Lehmann's bounds on two ¹Σ⁺ levels of BLi⁶⁺ at R = 0.8 bohr

Two electrons move in the continuum around fixed nuclei: B and Li are a distance R apart, where R = 0.8. In atomic units Ĥ = h₁ + h₂ + 1/r₁₂, with h = −∇²/2 − 5/r_B − 3/r_Li. Energies omit the nuclear repulsion, 15/0.8 = 18.75. The point group is C∞v, of whose rotations about the z axis only multiples of 45° are used to sort the states. In the sector ¹Σ⁺ (totally symmetric), the levels are E₀ ≤ E₁ ≤ …, with each multiplet counted once. Enclose the lowest few together.

Energy bounds are rounded outwards (lower ones and ρ down, upper ones up), and certified gaps are rounded up. The height above E₀ and its percentage come from the printed bounds.

The states of h below −1.53 are counted by the eigenvalues above 1 of its Birman–Schwinger kernel. Expanding that in 1300 Sturmians, with a bound on the rest, shows that eigenvalue number 31 is at most 0.966, so there are only 30: 10×σ + 6×π + 3×δ + φ. Gaussian orbitals |i⟩ approximate those, and 3×σ + 2×π more allow for correlation. Bounds on their residuals prove h ≥ Σ eᵢ|i⟩⟨i| − 1.53(1 − P), where P projects on all 37. These are the main ones used below, with their radius about the centre of charge, their mean inverse distance from each kind of centre (which shows where they sit) and their e:

orbital | √⟨r²⟩ | ⟨1/r_B⟩ | ⟨1/r_Li⟩ | e
1σ | 0.438 | 4.88 | 1.37 | −16.376
2σ | 0.661 | 1.62 | 3.25 | −9.943
3σ | 1.21 | 1.37 | 0.81 | −5.316
4σ | 1.2 | 1.19 | 1.26 | −4.174
5σ | 1.6 | 0.80 | 1.05 | −3.861
6σ | 2.4 | 0.67 | 0.48 | −2.667

Without repulsion a configuration has its bare energy, the sum of its e. A state with an electron outside P is only known to lie above −16.376 − 1.53 = −17.906, a ceiling on every bound from these orbitals. Bazley's projection restores part of the repulsion: by Cauchy–Schwarz, 1/r₁₂ is at least the operator that is (Q r₁₂ Q)⁻¹ on a set Q of configurations and 0 elsewhere, so that replacement lowers every level.

Alone in Q, a configuration is lifted by 1/⟨r₁₂⟩, which is less than its true ⟨1/r₁₂⟩, while the others stay at their bare energies. The lowest few are:

sector | configuration | bare | ⟨r₁₂⟩ | bare + 1/⟨r₁₂⟩ | ⟨1/r₁₂⟩
¹Σ⁺ | (1σ)² | −16.376 − 16.376 = −32.752 | 0.4522 | −30.54 | 3.04
¹Σ⁺ | 1σ 2σ | −16.376 − 9.943 = −26.319 | 0.7991 | −25.07 | 1.68
¹Σ⁺ | 1σ 3σ | −16.376 − 5.316 = −21.692 | 1.072 | −20.76 | 1.30
¹Σ⁺ | 1σ 4σ | −16.376 − 4.174 = −20.550 | 1.148 | −19.68 | 1.20
¹Σ⁺ | 1σ 5σ | −16.376 − 3.861 = −20.237 | 1.637 | −19.63 | 0.782
¹Σ⁺ | (2σ)² | −9.943 − 9.943 = −19.886 | 0.6799 | −18.42 | 2.04
¹Σ⁺ | 1σ 6σ | −16.376 − 2.667 = −19.043 | 2.167 | −18.58 | 0.649

That projection supplies a ρ ≤ Eₙ. Take the lowest n Ritz functions ψ of K correlated Gaussians, with upper bounds λ and residuals r = (Ĥ − λ)ψ. If their matrix of (Ĥ − x)(Ĥ − ρ) has k negative eigenvalues, then at least k levels lie between x and ρ, so Eₙ₋ₖ > x. That is Lehmann's bound. Even with half its kinetic energy, h is certified to stay above −30. So with T the electrons' kinetic energy and any s > 0, Ĥ + c ≥ (T + s)/2 for c = 60 + s/2. Dividing the product by Ĥ + c gives a weighted bound, in which (ρ + c)μ takes the place of ‖r‖² when x is near λ, for a certified μ ≥ 2⟨r|(T + s)⁻¹|r⟩. For comparison, "one by one" estimates the gap from applying that to single functions from the top down, each taking as its ρ the better of the result for the level above and Bazley's bound on it.

¹Σ⁺ has 13·14/2 (σ⊗σ) + 8·9/2 (π⊗π) + 3·4/2 (δ⊗δ) + 1·2/2 (φ⊗φ) = 134 configurations. With Q made from the lowest orbitals:

orbitals | size of Q | E₀ ≥ | E₁ ≥ | E₂ ≥
1 | 1 | −30.541 | −26.319 | −21.692
2 | 3 | −30.474 | −24.989 | −21.692
4 | 4 | −30.465 | −24.987 | −21.692
5 | 7 | −30.418 | −24.981 | −20.718
7 | 16 | −30.401 | −24.931 | −20.710
13 | 22 | −30.396 | −24.928 | −20.707
17 | 52 | −30.378 | −24.912 | −20.668
30 | 83 | −30.371 | −24.910 | −20.655
33 | 101 | −30.339 | −24.865 | −20.650
37 | 134 | −30.136 | −24.775 | −20.554

Take n = 2, ρ = −20.554, s = 20 and c = 70. In brackets is each Ritz value's gap to its weighted lower bound, with both rounded outwards:

K | λ₀ | λ₁ | seconds
8 | −29.704 (1.800) | −24.427 (4.574) | 0.4
16 | −29.850 (0.406) | −24.615 (1.192) | 0.8
32 | −29.877 (0.062) | −24.661 (0.273) | 1.7
64 | −29.8821 (0.0067) | −24.671 (0.029) | 4.1
128 | −29.88262 (0.00060) | −24.6726 (0.0023) | 12
256 | −29.882662 (0.000073) | −24.67268 (0.00024) | 43

At K = 256, the certified gaps compare with the estimates from the matrix's diagonal alone:

level | ‖r‖²/(ρ − λ) | unweighted gap | μ(ρ + c)/(ρ − λ) | weighted gap | one by one
E₀ | 3.96/9.328662 ≈ 0.42 | 0.43 | 1.35×10⁻⁵·49.446/9.328662 ≈ 7.2×10⁻⁵ | 0.000073 | 0.00012
E₁ | 3.38/4.11868 ≈ 0.82 | 0.82 | 1.88×10⁻⁵·49.446/4.11868 ≈ 0.00023 | 0.00024 | 0.00023

level | leading configurations (uncertified) | best enclosure | height above E₀
E₀ | (1σ)² 98% | [−29.882735, −29.882662] | —
E₁ | 1σ 2σ 98% | [−24.67292, −24.67268] | [5.209742, 5.210055] (±0.0030%)